Lehmann's bounds on two ¹A₁′ levels of two electrons on charges 3/2, 1/2, 1/2 and 1/2 (centred triangle, R = 2.5 bohr)

Two electrons move in the continuum around fixed point charges: X(2), X(3) and X(4) form an equilateral triangle, at a distance R from X(1) at its centre, where R = 2.5. In atomic units Ĥ = h₁ + h₂ + 1/r₁₂, with h = −∇²/2 − (3/2)/r_X(1) − (1/2)/r_X(2) − (1/2)/r_X(3) − (1/2)/r_X(4). Energies omit the Coulomb energy among the centres, 3·(3/4)/2.5 + 3·(1/4)/4.33 ≈ 1.073. The point group is D3h, with X(1) at (0, 0, 0), X(2) at (2.50, 0, 0), X(3) at (−1.25, 2.17, 0) and X(4) at (−1.25, −2.17, 0). In the sector ¹A₁′ (totally symmetric), the levels are E₀ ≤ E₁ ≤ …, with each multiplet counted once. Enclose the lowest few together.

Energy bounds are rounded outwards (lower ones and ρ down, upper ones up), and certified gaps are rounded up. The height above E₀ and its percentage come from the printed bounds.

The states of h below −0.214 are counted by the eigenvalues above 1 of its Birman–Schwinger kernel. Expanding that in 1540 Sturmians, with a bound on the rest, shows that eigenvalue number 31 is at most 0.945, so there are only 30: 7×a₁′ + 6×e′ + 4×a₂″ + 3×e″ + a₂′. Gaussian orbitals |i⟩ approximate those, and 3×e′ + 3×a₁′ + 2×a₂″ + e″ more allow for correlation. Bounds on their residuals prove h ≥ Σ eᵢ|i⟩⟨i| − 0.214(1 − P), where P projects on all 43. These are the main ones used below, with their radius about the centre of charge, their mean inverse distance from each kind of centre (which shows where they sit) and their e:

orbital | √⟨r²⟩ | ⟨1/r_X(1)⟩ | ⟨1/r_X(2)⟩ | e
1a₁′ | 1.15 | 1.50 | 0.40 | −1.7257
2a₁′ | 3.17 | 0.54 | 0.38 | −0.7644
3a₁′ | 4.2 | 0.29 | 0.27 | −0.4551
4a₁′ | 6.2 | 0.26 | 0.20 | −0.3806
5a₁′ | 6.0 | 0.20 | 0.21 | −0.3006
6a₁′ | 8.2 | 0.16 | 0.15 | −0.2595
7a₁′ | 10 | 0.16 | 0.13 | −0.2288

Without repulsion a configuration has its bare energy, the sum of its e. A state with an electron outside P is only known to lie above −1.7257 − 0.214 = −1.9397, a ceiling on every bound from these orbitals. Bazley's projection restores part of the repulsion: by Cauchy–Schwarz, 1/r₁₂ is at least the operator that is (Q r₁₂ Q)⁻¹ on a set Q of configurations and 0 elsewhere, so that replacement lowers every level.

Alone in Q, a configuration is lifted by 1/⟨r₁₂⟩, which is less than its true ⟨1/r₁₂⟩, while the others stay at their bare energies. The lowest few are:

sector | configuration | bare | ⟨r₁₂⟩ | bare + 1/⟨r₁₂⟩ | ⟨1/r₁₂⟩
¹A₁′ | (1a₁′)² | −1.7257 − 1.7257 = −3.4514 | 1.454 | −2.76 | 0.939
¹A₁′ | 1a₁′ 2a₁′ | −1.7257 − 0.7644 = −2.4901 | 3.085 | −2.17 | 0.482
¹A₁′ | 1a₁′ 3a₁′ | −1.7257 − 0.4551 = −2.1808 | 4.121 | −1.94 | 0.288
¹A₁′ | 1a₁′ 4a₁′ | −1.7257 − 0.3806 = −2.1063 | 5.944 | −1.94 | 0.241
¹A₁′ | 1a₁′ 5a₁′ | −1.7257 − 0.3006 = −2.0263 | 5.725 | −1.85 | 0.203
¹A₁′ | 1a₁′ 6a₁′ | −1.7257 − 0.2595 = −1.9852 | 7.754 | −1.86 | 0.165
¹A₁′ | 1a₁′ 7a₁′ | −1.7257 − 0.2288 = −1.9545 | 9.853 | −1.85 | 0.146

That projection supplies a ρ ≤ Eₙ. Take the lowest n Ritz functions ψ of K correlated Gaussians, with upper bounds λ and residuals r = (Ĥ − λ)ψ. If their matrix of (Ĥ − x)(Ĥ − ρ) has k negative eigenvalues, then at least k levels lie between x and ρ, so Eₙ₋ₖ > x. That is Lehmann's bound. Even with half its kinetic energy, h is certified to stay above −3.1. So with T the electrons' kinetic energy and any s > 0, Ĥ + c ≥ (T + s)/2 for c = 6.2 + s/2. Dividing the product by Ĥ + c gives a weighted bound, in which (ρ + c)μ takes the place of ‖r‖² when x is near λ, for a certified μ ≥ 2⟨r|(T + s)⁻¹|r⟩. For comparison, "one by one" estimates the gap from applying that to single functions from the top down, each taking as its ρ the better of the result for the level above and Bazley's bound on it.

¹A₁′ has 10·11/2 (a₁′⊗a₁′) + 9·10/2 (e′⊗e′) + 6·7/2 (a₂″⊗a₂″) + 4·5/2 (e″⊗e″) + 1·2/2 (a₂′⊗a₂′) = 132 configurations. With Q made from the lowest orbitals:

orbitals | size of Q | E₀ ≥ | E₁ ≥ | E₂ ≥
1 | 1 | −2.7635 | −2.4901 | −2.1808
3 | 2 | −2.7591 | −2.4901 | −2.1808
4 | 4 | −2.7420 | −2.1808 | −2.1180
5 | 5 | −2.7405 | −2.1808 | −2.1175
8 | 10 | −2.7401 | −2.1174 | −2.1063
13 | 16 | −2.7374 | −2.1170 | −2.1063
18 | 30 | −2.7336 | −2.1153 | −1.9852
30 | 66 | −2.7309 | −2.1135 | −1.9427
36 | 90 | −2.7278 | −2.1131 | −1.9421
43 | 132 | −2.6926 | −2.0935 | ceiling

Take n = 2, ρ = −1.94, s = 2 and c = 7.2. In brackets is each Ritz value's gap to its weighted lower bound, with both rounded outwards:

K | λ₀ | λ₁ | seconds
8 | −2.641 (0.443) | −2.060 (0.790) | 0.5
16 | −2.655 (0.044) | −2.073 (0.253) | 1
32 | −2.6574 (0.0079) | −2.076 (0.041) | 3.4
64 | −2.65782 (0.00070) | −2.0773 (0.0048) | 10
128 | −2.657857 (0.000069) | −2.07742 (0.00047) | 37
256 | −2.6578607 (0.0000086) | −2.077430 (0.000069) | 170

At K = 256, the certified gaps compare with the estimates from the matrix's diagonal alone:

level | ‖r‖²/(ρ − λ) | unweighted gap | μ(ρ + c)/(ρ − λ) | weighted gap | one by one
E₀ | 0.0300/0.7178607 ≈ 0.042 | 0.044 | 1.17×10⁻⁶·5.26/0.7178607 ≈ 8.6×10⁻⁶ | 0.0000086 | 1.0×10⁻⁵
E₁ | 0.0258/0.137430 ≈ 0.19 | 0.19 | 1.78×10⁻⁶·5.26/0.137430 ≈ 6.8×10⁻⁵ | 0.000069 | 6.8×10⁻⁵

level | leading configurations (uncertified) | best enclosure | height above E₀
E₀ | (1a₁′)² 88%, 1a₁′ 2a₁′ 10% | [−2.6578693, −2.6578607] | —
E₁ | 1a₁′ 2a₁′ 64%, 1a₁′ 4a₁′ 27% | [−2.077499, −2.077430] | [0.5803617, 0.5804393] (±0.0067%)